Building the Kantorovich potential of three electrons on 8 sites of a triangular lattice

A finite lattice model has three electrons, at most one per site. Along two unit vectors at 60°, the sites are A (4,0), B (2,1), C (3,1), D (4,1), E (0,2), F (1,2), G (1,3), H (0,4):

        A
     B C D
  E F
     G
    H

The Coulomb pair energy 100/r is rounded to w = 100, 58, 50, 38, 33, 29, 28, 25 at squared distances r² = 1, 3, 4, 7, 9, 12, 13, 16. The mean occupations are ρ = A 0.2, B 0.3, C 0.3, D 0.7, E 0.3, F 0.7, G 0.3, H 0.2. A plan is a mixture of configurations (lists of occupied sites) with these means, and V is the least mean repulsion of any plan. No quantum state with these occupations has less.

The pair energies are
   B   C   D  E   F   G   H
A 58 100 100 29  38  33  25
B    100  50 58 100  58  38
C        100 38  58  50  33
D            28  38  38  28
E               100  58  50
F                   100  58
G                       100

Given any potential u on the sites, call a configuration's repulsion minus its sum of u its net energy. If c is the lowest of the 56 net energies, averaging gives V ≥ c + Σ u_i ρ_i. Start from the Hartree potential Σ_{j≠i} w_ij ρ_j, rounded: u = A 168, B 189, C 194, D 117, E 152, F 153, G 173, H 132. The lowest is ABG, with c = 149 − 168 − 189 − 173 = −381, so V ≥ −381 + 461.4 = 80.4.

If every lowest configuration has at most k electrons in a set S, but ρ(S) > k, raising u on S by δ gains δ(ρ(S) − k), until a fuller configuration ties. Each step scans many sets for an S with a large gain. It lists the configurations that are lowest, then one that ties with them soonest and its present net energy.
1. S = DF has ρ = 1.4 but gets none from ABG. BDG has 1 there, at 146 − 189 − 117 − 173 = −333, so δ = 48. Now u = (168, 189, 194, 165, 152, 201, 173, 132), c = −381, V ≥ 147.6.
2. S = ABCDEF has ρ = 2.5 but gets 2 from ABG, BDG. BDE has 3 there, at 136 − 189 − 165 − 152 = −370, so δ = 11. Now u = (179, 200, 205, 176, 163, 212, 173, 132), c = −403, V ≥ 153.1.
3. S = EFG has ρ = 1.3 but gets 1 from ABG, BDE, BDG. AEG has 2 there, at 120 − 179 − 163 − 173 = −395, so δ = 8. Now u = (179, 200, 205, 176, 171, 220, 181, 132), c = −411, V ≥ 155.5.
4. S = CDF has ρ = 1.7 but gets at most 1 from ABG, AEG, BDE, BDG, CEG. ACF has 2 there, at 196 − 179 − 205 − 220 = −408, so δ = 3. Now u = (179, 200, 208, 179, 171, 223, 181, 132), c = −414, V ≥ 157.6.
5. S = DEFGH has ρ = 2.2 but gets at most 2 from ACF, BDE, BDF, BDG, CDF, CEG, CFH. DFH has 3 there, at 124 − 179 − 223 − 132 = −410, so δ = 4. Now u = (179, 200, 208, 183, 175, 227, 185, 136), c = −422, V ≥ 158.4.
6. S = ADEFG has ρ = 2.2 but gets at most 2 from BDE, BDF, BDG, CDF, CEG, CFH, DFH. AFG has 3 there, at 171 − 179 − 227 − 185 = −420, so δ = 2. Now u = (181, 200, 208, 185, 177, 229, 187, 136), c = −426, V ≥ 158.8.

The lowest configurations can now be mixed into ρ, and such a plan attains the bound:
probability | configuration | repulsion | sum of u
0.2 | AFG | 38 + 33 + 100 = 171 | 597
0.2 | BDE | 50 + 58 + 28 = 136 | 562
0.2 | CDF | 100 + 58 + 38 = 196 | 622
0.2 | DFH | 38 + 28 + 58 = 124 | 550
0.1 | BDF | 50 + 100 + 38 = 188 | 614
0.1 | CEG | 38 + 50 + 58 = 146 | 572
Hence V = 0.2·171 + 0.2·136 + 0.2·196 + 0.2·124 + 0.1·188 + 0.1·146 = 158.8, which is 71.76 below the mean field, Σ_{i<j} w_ij ρ_i ρ_j = 230.56. Relative to that 71.76, the gap was 109% initially, 16% after step 1, 4.6% after step 3 and 0.56% after step 5.